The Hartree–Fock weight in triplet AsBr, from energy moments

AsBr has a bond of 2.32 Å, with z pointing from As to Br. Ĥ is the Coulomb Hamiltonian of 12 electrons (56 more are frozen) in 8 orbitals: 13σ² 14σ² 15σ² 7π⁴ 8π² of Hartree–Fock (ROHF) in cc-pVTZ, and the virtual combination closest to the STO-3G space. Its rounded integrals define a finite-basis problem, not the continuum one. Energies are in mEh, with totals counted from E(ROHF) = −4806.726 Eh. The spin-averaged Fock levels are 13σ −1019 (88% on Br), 14σ −725 (79% on As), 15σ −453 (57% on Br), 7π −439 (96% on Br), 8π −164 (96% on As) and 16σ 172 (66% on As). Percentages are uncertified weights of orbitals on atoms and, below, of vectors in excitations i → a of the ROHF determinant (only the largest are listed).

ψ is the lowest of 96 ³A₂ states (in C₂v), with energy E₀. Bound w = |⟨Φ|ψ⟩|², for the ROHF determinant Φ, from its Lanczos coefficients a_k (diagonal) and b_k, which encode its energy moments, and a sharp floor under the second level. Bounds are rounded outwards. Widths are taken from the printed bounds; other table entries, intermediate steps and diagnostics use unrounded values.

As exceptions, (V/D)², the share of the variance and the share of the slack come from the printed numbers.

The second ³A₂ level (89% 7π → 8π), rounded down, is β = 184. A verified Cholesky factorization of Ĥ − β plus a rank-one term proves that only ψ lies below it (this step needs the whole matrix, and is not timed below). So w is Φ's whole weight below 184. These are the heaviest excitations in ψ, each with the norm V and mean energy D of its part of ĤΦ, and the first-order weight (V/D)² (all uncertified):
excitation | coupling V | energy D | (V/D)² | weight in ψ
15σ² → 16σ² | 84 | 772 | 0.012 | 0.0099
15σ 7π → 8π 16σ | 55 | 786 | 0.0049 | 0.0059
14σ → 16σ | 28 | 624 | 0.0020 | 0.0022
7π → 8π | 0 | – | 0 | 0.0020
14σ² → 16σ² | 60 | 1222 | 0.0024 | 0.0018

Their V² make up 82% of the variance, b₁² = 132.79². With a₁ = 0, Cantelli's inequality gives w ≥ 184²/(184² + 132.79²) ≈ 0.657. Next, a₂ = 1090.99, so the Ritz values are 545.495 ∓ √(545.495² + 132.79²) = −15.93 and 1106.92. As E₀ is below the first, averaging (Ĥ − 1106.92)² in Φ gives w ≤ (132.79² + 1106.92²)/1122.85² ≈ 0.986 (Gauss). For the other side, the pivots of the Lanczos matrix minus β start from d₁ = −184, with d₂ = 1090.99 − 184 + 132.79²/184 = 1002.8. Closing the chain with a* = β + b₂²/d₂ = 184 + 459.86²/1002.8 = 394.9 makes β an eigenvalue, with the levels −28.4, 184 and 1330.3 (Gauss–Radau) and the lowest eigenvector (1, −0.2142, 0.2327). No spectrum with these moments has less weight below β (Chebyshev–Markov–Stieltjes), so w ≥ 1/(1 + 0.2142² + 0.2327²) ≈ 0.909.

Repeating this for 10 steps (0.4 ms to find a_k and b_k), the lowest levels also enclose E₀ (Lehmann, Ritz). The last column uses the uncertified w = 0.97449:
k | a_k | b_k | d_k | a* | E₀ ≥ | E₀ ≤ | w ≥ | w ≤ | width/(1 − w)
1 | 0 | 133 | −184 | 88 | −95.9 | 0 | 0.657 | 1 | 13
2 | 1091 | 460 | 1003 | 395 | −28.5 | −15.9 | 0.909 | 0.986 | 3.0
3 | 1488 | 625 | 1093 | 542 | −20.8 | −18.2 | 0.959 | 0.980 | 0.82
4 | 1633 | 891 | 1091 | 911 | −19.53 | −18.69 | 0.9697 | 0.9778 | 0.32
5 | 2105 | 1103 | 1193 | 1203 | −19.23 | −18.88 | 0.9726 | 0.9766 | 0.16
6 | 2076 | 952 | 873 | 1222 | −19.14 | −18.99 | 0.9736 | 0.9756 | 0.078
7 | 2043 | 633 | 821 | 673 | −19.096 | −19.053 | 0.97424 | 0.97493 | 0.027
8 | 1230 | 622 | 558 | 877 | −19.086 | −19.071 | 0.97440 | 0.97468 | 0.011
9 | 1698 | 882 | 821 | 1131 | −19.0825 | −19.0766 | 0.97446 | 0.97459 | 0.0051
10 | 1656 | 652 | 525 | 992 | −19.0816 | −19.0796 | 0.974482 | 0.974527 | 0.0018

At k = 3, 74% of the slack is in the lower bound, whose spectrum puts 0.025 at 184. The true second level has no weight, and the heaviest excited levels have 0.0028 at 191 (85% 7π → 8π), 0.0032 at 683 (56% 14σ → 16σ) and 0.0039 at 800 (41% 15σ² → 16σ²), uncertified. Lowering β to 82 or 22 would leave w ≥ 0.915 or 0.706. Knowing E₀ = −19.08 would give Eckart's w ≥ 184/203.08 ≈ 0.906, and Gordon's w ≤ 1/(1 + (19.08/132.79)²) ≈ 0.980, and then [0.965, 0.977] at k = 2, [0.9726, 0.9755] at k = 3 and [0.97391, 0.97491] at k = 4.

Varying As–Br, with new orbitals each time:
As–Br | b₁ | a₂ | b₂ | β | w ≥ (Cantelli) | w at k = 2 | w later | heaviest excitation
2.00 Å | 136 | 1307 | 503 | 232 | 0.744 | [0.941, 0.990] | [0.9814, 0.9849] at k = 4 | 0.48% 7π 15σ → 8π 16σ
2.32 Å | 133 | 1091 | 460 | 184 | 0.657 | [0.909, 0.986] | [0.9726, 0.9766] at k = 5 | 0.99% 15σ² → 16σ²
2.70 Å | 128 | 889 | 442 | 135 | 0.526 | [0.836, 0.981] | [0.9517, 0.9540] at k = 7 | 2.3% 15σ² → 16σ²
3.10 Å | 124 | 762 | 429 | 88 | 0.333 | [0.700, 0.976] | [0.9011, 0.9044] at k = 9 | 4.5% 15σ² → 16σ²
3.70 Å | 122 | 677 | 409 | 34 | 0.072 | [0.369, 0.971] | [0.7297, 0.7329] at k = 11 | 18% 15σ → 16σ

So w falls at each step from 2.00 Å to 3.70 Å.